Boundary terms in a cluster bound for the t–J model on the face-centred cubic lattice at n = 5/8

Spin-½ electrons move on an infinite three-dimensional lattice, and the operators c are projected so that no site is doubly occupied. The bond vectors, in the lattice basis, are (1,0,0), (0,1,0), (0,0,1), (1,0,−1), (1,−1,0), (0,1,−1). Each site has twelve bonds.

  H = Σ_bonds [−t T_ij + J(S_i·S_j − (1/4) n_i n_j)],

with T_ij = Σ_σ (c†_iσ c_jσ + h.c.), n_i = n_i↑ + n_i↓ and S_i the spin at i. Here t = −1 and J = 2. There are n = 5/8 electrons per site, and e is the ground-state energy per site.

Take the cluster 011 012 021 101 110 111, with sites numbered 1 to 6 in that order. Sites are named by position, so 100 is the site at (1,0,0). Which equalities between the means of equivalent operators raise its lower bound on e most, starting from equal weights?

Bounds are rounded outwards (lower ones down, upper ones up). Gaps and percentages come from the printed numbers.

Averaging a ground state over the lattice's symmetries keeps its energy and gives equivalent terms equal means. So if a cluster operator h has the same total coefficient, for each type of term, as one cell of H − μ Σ n_i, then e − 0.625μ = ⟨h⟩, which is at least the lowest level λ of h over all sectors of particle number and Sᶻ. Each bound has its own best μ, and a cluster's means refer to a mixture of the lowest states of h with the right density. The cluster has the bonds 12 13 14 15 16 23 26 36 45 46 56. Equal weights give
  h = (6/11)(T_12 + T_13 + T_14 + T_15 + T_16 + T_23 + T_26 + T_36 + T_45 + T_46 + T_56) + (12/11)(S_1·S_2 + S_1·S_3 + S_1·S_4 + S_1·S_5 + S_1·S_6 + S_2·S_3 + S_2·S_6 + S_3·S_6 + S_4·S_5 + S_4·S_6 + S_5·S_6) − (3/11)(n_1 n_2 + n_1 n_3 + n_1 n_4 + n_1 n_5 + n_1 n_6 + n_2 n_3 + n_2 n_6 + n_3 n_6 + n_4 n_5 + n_4 n_6 + n_5 n_6) − μ[(1/6)(n_1 + n_2 + n_3 + n_4 + n_5 + n_6)],
and e ≥ −4.4311 at μ ≈ −5.73. The largest sector has 90 states. Some of the means that should agree are (uncertified)
  T_12 −0.171, T_16 −0.068, T_23 −0.782;
  S_1·S_2 −0.205, S_1·S_6 0.156, S_2·S_3 0.007;
  n_1 n_2 0.429, n_1 n_6 0.800, n_2 n_3 0.071;
  n_1 0.885, n_2 0.495.

Upper bounds come from trial states. Uncorrelated sites, filled at random, have energy −75/64. A Fermi sea with one fixed spin direction on each site (hardly any net spin) gives e ≤ −2.3407. Separate rods holding 13/24 of the bonds, in matrix-product states of bond dimension 120, give e ≤ −2.4152. Large domains of trial states with densities 0 and 1 give e ≤ −2.5633. A gap is the distance from a lower bound to −2.5633, relative to the energy −75/64 + 2.5633 ≈ 1.3914 gained over the uncorrelated sites.

If operators F and G are equivalent in the lattice, a multiple of F − G may be added to h, and the best one forces ⟨F⟩ = ⟨G⟩. Below, operators are averaged over the permutations generated by (4 5), (2 3), (2 4)(3 5) and (1 6). We write S_ij = ½ c†_i σ c_j + h.c. (σ being the Pauli matrices). For the five types of operator whose means disagree most, among simple ones on up to three orbitals, imposing just the most violated relation gives
  n_1 n_6 − n_2 n_3, with mean 0.729: e ≥ −4.3439;
  T_16 − T_23, with mean 0.714: e ≥ −4.3769;
  n_2 T_16 − n_1 T_23, with mean 0.696: e ≥ −4.3775;
  n_1 − n_2, with mean 0.390: e ≥ −4.3345;
  S_1·S_23 − S_2·S_13, with mean 0.375: e ≥ −4.3655.
Each step below makes such trials and keeps the best, reoptimizing all coefficients. An arrow is a translation, and ~ another symmetry.
step | F | G | their sites | ⟨F⟩, ⟨G⟩ before | both after | lower bound | its rise as a share of the starting gap
1 | n_1 | n_2 | 011 → 012 | 0.885, 0.495 | 0.625 | −4.3345 | 5.2%
2 | S_1·S_6 | S_2·S_3 | 011 111 ~ 012 021 | 0.046, −0.231 | −0.129 | −4.1638 | 9.1%
3 | T_16 | T_23 | 011 111 ~ 012 021 | −0.184, −0.413 | −0.386 | −4.1002 | 3.4%
4 | n_1 n_2 | n_1 n_6 | 011 012 ~ 011 111 | 0.362, 0.309 | 0.360 | −4.0866 | 0.7%
5 | T_23 | T_12 | 012 021 ~ 011 012 | −0.225, −0.321 | −0.305 | −4.0785 | 0.4%
6 | n_1 T_26 | n_2 T_16 | 011 012 111 ~ 012 011 111 | −0.223, −0.266 | −0.236 | −4.0535 | 1.3%
7 | S_1·S_23 | S_1·S_26 | 011 012 021 ~ 011 012 111 | 0.065, 0.037 | 0.052 | −4.0383 | 0.8%
8 | n_2 S_1·S_3 | n_1 S_2·S_3 | 012 011 021 ~ 011 012 021 | −0.025, −0.061 | −0.039 | −4.0242 | 0.8%
9 | S_2·S_13 | S_1·S_23 | 012 011 021 ~ 011 012 021 | 0.057, 0.046 | 0.050 | −4.0155 | 0.5%
10 | S_1·S_2 | S_1·S_6 | 011 012 ~ 011 111 | −0.095, −0.123 | −0.097 | −4.0060 | 0.5%
11 | S_2·S_16 | S_2·S_13 | 012 011 111 ~ 012 011 021 | 0.061, 0.041 | 0.046 | −3.9918 | 0.8%
12 | n_2 S_1·S_6 | n_1 S_2·S_6 | 012 011 111 ~ 011 012 111 | −0.026, −0.047 | −0.042 | −3.9417 | 2.7%

At step 2 the largest mismatch, 0.312 between n_1 T_23 and n_2 T_16, would have gained 0.0673, against 0.1707 for the one kept. Steps 6, 7, 8, 9, 11 and 12 bring in operators that h did not contain. Rounded to three decimals, the final certificate, at μ = −5.342, adds to h
  2.723(n_1 − n_2) + 1.601(S_1·S_6 − S_2·S_3) + 2.289(T_16 − T_23) + 3.376(n_1 n_2 − n_1 n_6) + 1.571(T_23 − T_12) − 0.386(n_1 T_26 − n_2 T_16) + 6.197(S_1·S_23 − S_1·S_26) + 0.132(n_2 S_1·S_3 − n_1 S_2·S_3) + 5.383(S_2·S_13 − S_1·S_23) + 4.118(S_1·S_2 − S_1·S_6) + 5.216(S_2·S_16 − S_2·S_13) + 3.901(n_2 S_1·S_6 − n_1 S_2·S_6).
With 0, 1, 2, … electrons the lowest levels are about 0.00, −0.583, −0.603, −0.603, −0.603, −0.603, −0.33. The proved minimum gives e ≥ −0.6035 − 5.342 × 0.625 ≥ −3.9423. A separate certificate, not shown, has less rounded coefficients, and its own minimum over all particle numbers gives −3.9417.

Optimizing the weights of H's terms imposes 7 relations and gives −4.0780. Whole families add to that:
family | more relations | lower bound | share of that gap closed
+ S_k·S_ij | 3 | −4.0184 | 3.9%
+ n_k T_ij | 3 | −4.0470 | 2.0%
+ n_k S_i·S_j | 3 | −4.0581 | 1.3%
+ the families on up to three orbitals together | 10 | −3.9226 | 10%
The single families' largest mismatches at the optimized weights are S_2·S_16 0.062 against S_1·S_26 0.037; n_1 T_26 −0.222 against n_2 T_16 −0.266; n_2 S_1·S_6 −0.026 against n_1 S_2·S_6 −0.046.
The family n_k n_i n_j, with one relation, gains next to nothing alone and has no row. The last row took 0.2 s from a warm start, and the twelve chosen relations reach 96% of its gain over their starting point.

The gap 1.3593 of the best bound splits among the terms of H by the difference of their uncertified means:
term | coefficient per site | mean in the bound | in the best trial state | part of the gap
T_ij | 6 | −0.285 | 0.000 | 1.710
S_i·S_j | 12 | −0.095 | −0.057 | 0.456
n_i n_j | −3 | 0.356 | 0.625 | −0.807

Result: −3.9226 ≤ e ≤ −2.5633, a gap of 98%. The lower bound comes from adding the families on up to three orbitals together, by a separate certificate that is not shown. The best single-domain mean-field energy found, −2.3407, is too high by 0.2226 to 1.5819.